Lowest level of a polyomino of 13 squares with repulsive and attractive walls

· · A · ·
B C D · E
F G H I J
K L M · ·

In the union of these 13 unit squares, a particle has the energy ∫|∇ψ|² + ∮αψ², so that ∂ψ/∂n + αψ = 0 on the boundary. Here α = −1 along the bottom of IJ; and α = 2 on every other wall. Bound the lowest eigenvalue λ, in the continuum, and decide its sign. Where is the coarse lower bound's slack?

Bounds are rounded outwards (lower ones down, upper ones up). Gaps come from the printed numbers.

A constant ψ gives λ ≤ (2×18 − 1×2)/13 = 34/13. Along a straight run of squares, the energy per unit probability is at least the lowest level of an interval with the same length and end coefficients.

direction | runs | length | α at the ends | level ≥
along x | A, E | 1 | 2, 2 | 2.960
along x | BCD, KLM | 3 | 2, 2 | 0.631
along x | FGHIJ | 5 | 2, 2 | 0.276
along y | ADHM | 4 | 2, 2 | 0.399
along y | BFK, CGL | 3 | 2, 2 | 0.631
along y | EJ | 2 | −1, 2 | −0.975
along y | I | 1 | −1, 2 | −0.759

No square's two runs are cheaper than J's, so slicing gives λ ≥ −0.699.

From above, try a piecewise bilinear ψ with these corner values:

 ·  ·  0  0  ·  ·
 0  1  1  0  0  1
 1  2  3  4  5  3
 1  2  3  7 20  9
 0  1  2  0  ·  ·

Summed over A to M, ∫|∇ψ|² = (4 + 12 + 16 + 58 + 84 + 6 + 6 + 60 + 924 + 996 + 12 + 12 + 138)/6 = 388 and ∫ψ² = (4 + 42 + 118 + 172 + 222 + 84 + 228 + 678 + 3342 + 3558 + 42 + 150 + 384)/36 = 752/3. The integral of ψ² is 1250/3 where α = −1 and 304/3 where α = 2. So λ ≤ 261/376 ≤ 0.6942.

Hersch's method gives each shared edge its own number p, and adds p∫ψ² over that edge to the energy on one side and −p∫ψ² on the other, which changes nothing in total. Each square then separates into intervals with these Robin coefficients at their ends (α at walls), and λ is at least the lowest square's level. The table gives each interval's two coefficients and its ground state, with rounded constants and coordinates measured within the square, and adds up the exact levels, each rounded down.

square | x ends: ground state | y ends: ground state | level ≥
A | (2, 2): cos(1.72x − 0.86) | (−1.66, 2): sinh(1.65(1−y) + 1.2) | 2.960 − 2.717 = 0.243
B | (2, −0.84): sinh(0.614x + 0.32) | (−0.34, 2): sin(0.788(1−y) + 0.38) | −0.378 + 0.621 = 0.243
C | (0.84, −0.79): sinh(0.777x + 1.6) | (−0.21, 2): sin(0.916(1−y) + 0.43) | −0.604 + 0.838 = 0.234
D | (0.79, 2): cos(1.45x − 0.50) | (−1.38, 1.66): sinh(1.36(1−y) + 1.2) | 2.088 − 1.856 = 0.232
E | (2, 2): cos(1.72x − 0.86) | (−1.66, 2): sinh(1.65(1−y) + 1.2) | 2.960 − 2.717 = 0.243
F | (2, −0.85): sinh(0.633x + 0.33) | (0.34, 0.34): cos(0.802y − 0.40) | −0.401 + 0.643 = 0.242
G | (0.85, −0.56): sinh(0.412x + 0.53) | (0.22, 0.21): cos(0.644y − 0.33) | −0.170 + 0.415 = 0.245
H | (0.56, −1.34): cosh(1.41x + 0.42) | (1.39, 1.38): cos(1.49y − 0.75) | −1.991 + 2.234 = 0.243
I | (1.34, 0.07): cos(1.00x − 0.93) | (−1, 2): sinh(0.871(1−y) + 0.47) | 0.999 − 0.759 = 0.240
J | (−0.07, 2): sin(1.03(1−x) + 0.47) | (−1, 1.66): sinh(0.910(1−y) + 0.62) | 1.056 − 0.828 = 0.228
K | (2, −0.84): sinh(0.614x + 0.32) | (2, −0.34): sin(0.788y + 0.38) | −0.378 + 0.621 = 0.243
L | (0.84, −0.78): sinh(0.764x + 1.5) | (2, −0.22): sin(0.907y + 0.43) | −0.584 + 0.822 = 0.238
M | (0.78, 2): cos(1.44x − 0.50) | (2, −1.39): sinh(1.35y + 0.82) | 2.079 − 1.836 = 0.243

Hence λ ≥ 0.228, set by J. Subdividing tightens this. Each row below uses the optimal p on its grid for the lower bound, and Rayleigh–Ritz with piecewise biquadratic functions for the upper one. The best trial state's kinetic energy is 1.80. Graded parts grow as 1:3:5:… from both ends.

parts per side | numbers p | functions | lower | upper | gap/kinetic energy | time
1 | 16 | 73 | 0.236 | 0.384 | 8.2% | 10 ms
2 equal | 84 | 249 | 0.288 | 0.359 | 3.9% | 30 ms
4 graded | 376 | 913 | 0.325 | 0.346 | 1.2% | 50 ms
8 graded | 1584 | 3489 | 0.3376 | 0.3428 | 0.29% | 0.2 s
16 graded | 6496 | 13633 | 0.3410 | 0.3424 | 0.078% | 0.7 s

The attraction is too weak to pull λ below zero, which the printed certificate is the first to prove.

With undivided squares, the best p makes all 13 levels equal, and their Lagrange multipliers act as probabilities. On the best trial state the 13 inequalities have a total slack of 0.3424 − 0.236 ≈ 0.11. The shares, uncertified, are:

square | multiplier | trial probability | slack
I | 44.7% | 42.6% | 35.4%
J | 38.6% | 42.5% | 3.4%
H | 7.6% | 6.3% | 23.2%
E | 2.4% | 2.7% | 4.9%
M | 1.6% | 1.8% | 27.0%
G | 1.3% | 1.3% | 0.4%
D | 1.6% | 1.1% | 4.7%
L | 0.8% | 0.6% | 0.3%
C | 0.8% | 0.5% | 0.6%
the other four together | 0.6% | 0.6% | 0.1%